A particle in a polyiamond of 27 triangles

·· ▲A ▼B ▲C ▼D ▲E ·· ··
▲F ▼G ▲H ▼I ▲J ▼K ▲L ▼M
▼N ▲O ▼P ▲Q ▼R ▲S ▼T ▲U
·· ▼V ▲W ▼X ▲Y ▼Z ·· ▼a

These equilateral triangles of side 1 are joined along their common edges. Bound the lowest eigenvalue λ₁ of the continuum −∇² with hard walls. Then enclose the next levels.

Bounds are rounded outwards (lower ones down, upper ones up), and the tabulated levels μ are rounded down. Gaps and ratios come from the printed bounds.

The area is 27√3/4, so Faber–Krahn gives λ₁ ≥ 1.554. Along the three lattice directions, chord lengths ℓ are at most (4, 4, 4) in H, I, J, K, P, Q and R; (4, 4, 3) in C, D, E, G, L, O, S, T and X; (4, 3, 3) in A, B, F, N, V, W, Y and Z. Each chord costs at least π²/ℓ², |∇ψ|² is 2/3 of the three squared derivatives' sum, and no triangle, listed or not, has a smaller Σ1/ℓ² than the first, so λ₁ ≥ (2π²/3)(1/16 + 1/16 + 1/16) ≥ 1.233.

Crouzeix–Raviart functions are linear on each triangle and match only at edge midpoints. Their lowest level μ obeys μu = 16u − 4s, where s sums u over the other edges of an edge's two triangles. By Collatz–Wielandt, the largest s/u for any positive u on the 33 inner edges bounds μ from below:

edge | u | s | s/u ≤
AB | 18 | 32 + 33 = 65 | 3.612
AG | 32 | 18 + 32 + 64 = 114 | 3.563
BC | 33 | 18 + 34 + 67 = 119 | 3.607
CD | 34 | 33 + 67 + 22 = 122 | 3.589
CI | 67 | 33 + 34 + 84 + 90 = 241 | 3.598
DE | 22 | 34 + 44 = 78 | 3.546
EK | 44 | 22 + 79 + 56 = 157 | 3.569
FG | 32 | 32 + 18 + 64 = 114 | 3.563
FN | 18 | 32 + 32 = 64 | 3.556
GH | 64 | 32 + 32 + 84 + 82 = 230 | 3.594
HI | 84 | 67 + 64 + 82 + 90 = 303 | 3.608
HP | 82 | 64 + 84 + 64 + 84 = 296 | 3.610
IJ | 90 | 67 + 84 + 79 + 94 = 324 | 3.600
JK | 79 | 44 + 90 + 94 + 56 = 284 | 3.595
JR | 94 | 90 + 79 + 90 + 79 = 338 | 3.596
KL | 56 | 44 + 79 + 30 + 49 = 202 | 3.608
LM | 30 | 56 + 49 = 105 | 3.500
LT | 49 | 56 + 30 + 57 + 32 = 175 | 3.572
NO | 32 | 18 + 64 + 32 = 114 | 3.563
OP | 64 | 82 + 32 + 32 + 84 = 230 | 3.594
OV | 32 | 32 + 64 + 18 = 114 | 3.563
PQ | 84 | 82 + 64 + 90 + 67 = 303 | 3.608
QR | 90 | 94 + 84 + 67 + 79 = 324 | 3.600
QX | 67 | 84 + 90 + 33 + 34 = 241 | 3.598
RS | 79 | 94 + 90 + 57 + 44 = 285 | 3.608
ST | 57 | 49 + 79 + 44 + 32 = 204 | 3.579
SZ | 44 | 79 + 57 + 22 = 158 | 3.591
TU | 32 | 49 + 57 + 9 = 115 | 3.594
Ua | 9 | 32 | 3.556
VW | 18 | 32 + 33 = 65 | 3.612
WX | 33 | 67 + 18 + 34 = 119 | 3.607
XY | 34 | 67 + 33 + 22 = 122 | 3.589
YZ | 22 | 44 + 34 = 78 | 3.546

So μ ≥ 16 − 4×65/18 = 14/9, from AB and VW. Liu's bound 1/λ₁ ≤ 1/μ + (0.1893h)² allows for what such functions miss on triangles of side h. With h = 1 it gives λ₁ ≥ 1.473. From above, take a continuous piecewise linear ψ with these values on the lattice with h = 1/2, where dots lie on the wall:

         ·   ·   ·   ·   ·
       ·   5   7   7   5   ·
     ·   7  12  14  12   7   ·   ·   ·
   ·   7  14  18  18  14   8   3   ·
 ·   5  12  18  20  18  13   7   ·
   ·   7  14  18  18  14   8   3   ·
     ·   7  12  14  12   7   ·   1   ·
       ·   5   7   7   5   ·   ·   ·
         ·   ·   ·   ·   ·       ·

With Σψ² = 5220 and Σψψ′ = 13992 over neighbouring pairs, λ₁ ≤ 32(15660 − 13992)/(15660 + 13992) ≤ 1.801. On finer meshes, the same two methods give:

h | edges | μ | lower | upper | gap/upper | time
1/2 | 147 | 1.6873 | 1.662 | 1.796 | 7.5% | 10 ms
1/4 | 618 | 1.712 | 1.705 | 1.748 | 2.5% | 20 ms
1/8 | 2532 | 1.721 | 1.719 | 1.734 | 0.87% | 50 ms
1/16 | 10248 | 1.7244 | 1.7239 | 1.7288 | 0.28% | 0.9 s (also bounding λ₂ to λ₉)

The finest mesh also proves λ₂ ≥ ρ = 4.18. For a normalized trial state u of energy Λ < ρ and a field σ with div σ = −Λu, let η² = ∫|σ − ∇u|². Lehmann–Goerisch gives 1/λ₁ ≤ 1/Λ + ρη²/(Λ²(ρ − Λ)).

degree | triangles | η² | lower | upper Λ | gap/upper | time
2 | 108 | 0.0075 | 1.719 | 1.732 | 0.75% | 20 ms
4 | 108 | 0.00165 | 1.7245 | 1.7274 | 0.17% | 30 ms
2 | 184, graded | 0.0013145 | 1.7252 | 1.7275374 | 0.14% | 20 ms
4 | 260, graded | 8.22×10⁻⁶ | 1.726326 | 1.726341 | 0.00087% | 50 ms

With λ₆ ≥ 9.02 and five trial states of degree 4, the matrix form of the same bound gives:

level | Liu, h = 1/16 | lower | upper | upper over λ₁'s
2 | 4.182 | 4.19418 | 4.19433 | 2.43
3 | 4.508 | 4.51352 | 4.51355 | 2.61
4 | 7.386 | 7.41062 | 7.41129 | 4.29
5 | 7.959 | 7.97972 | 7.98031 | 4.62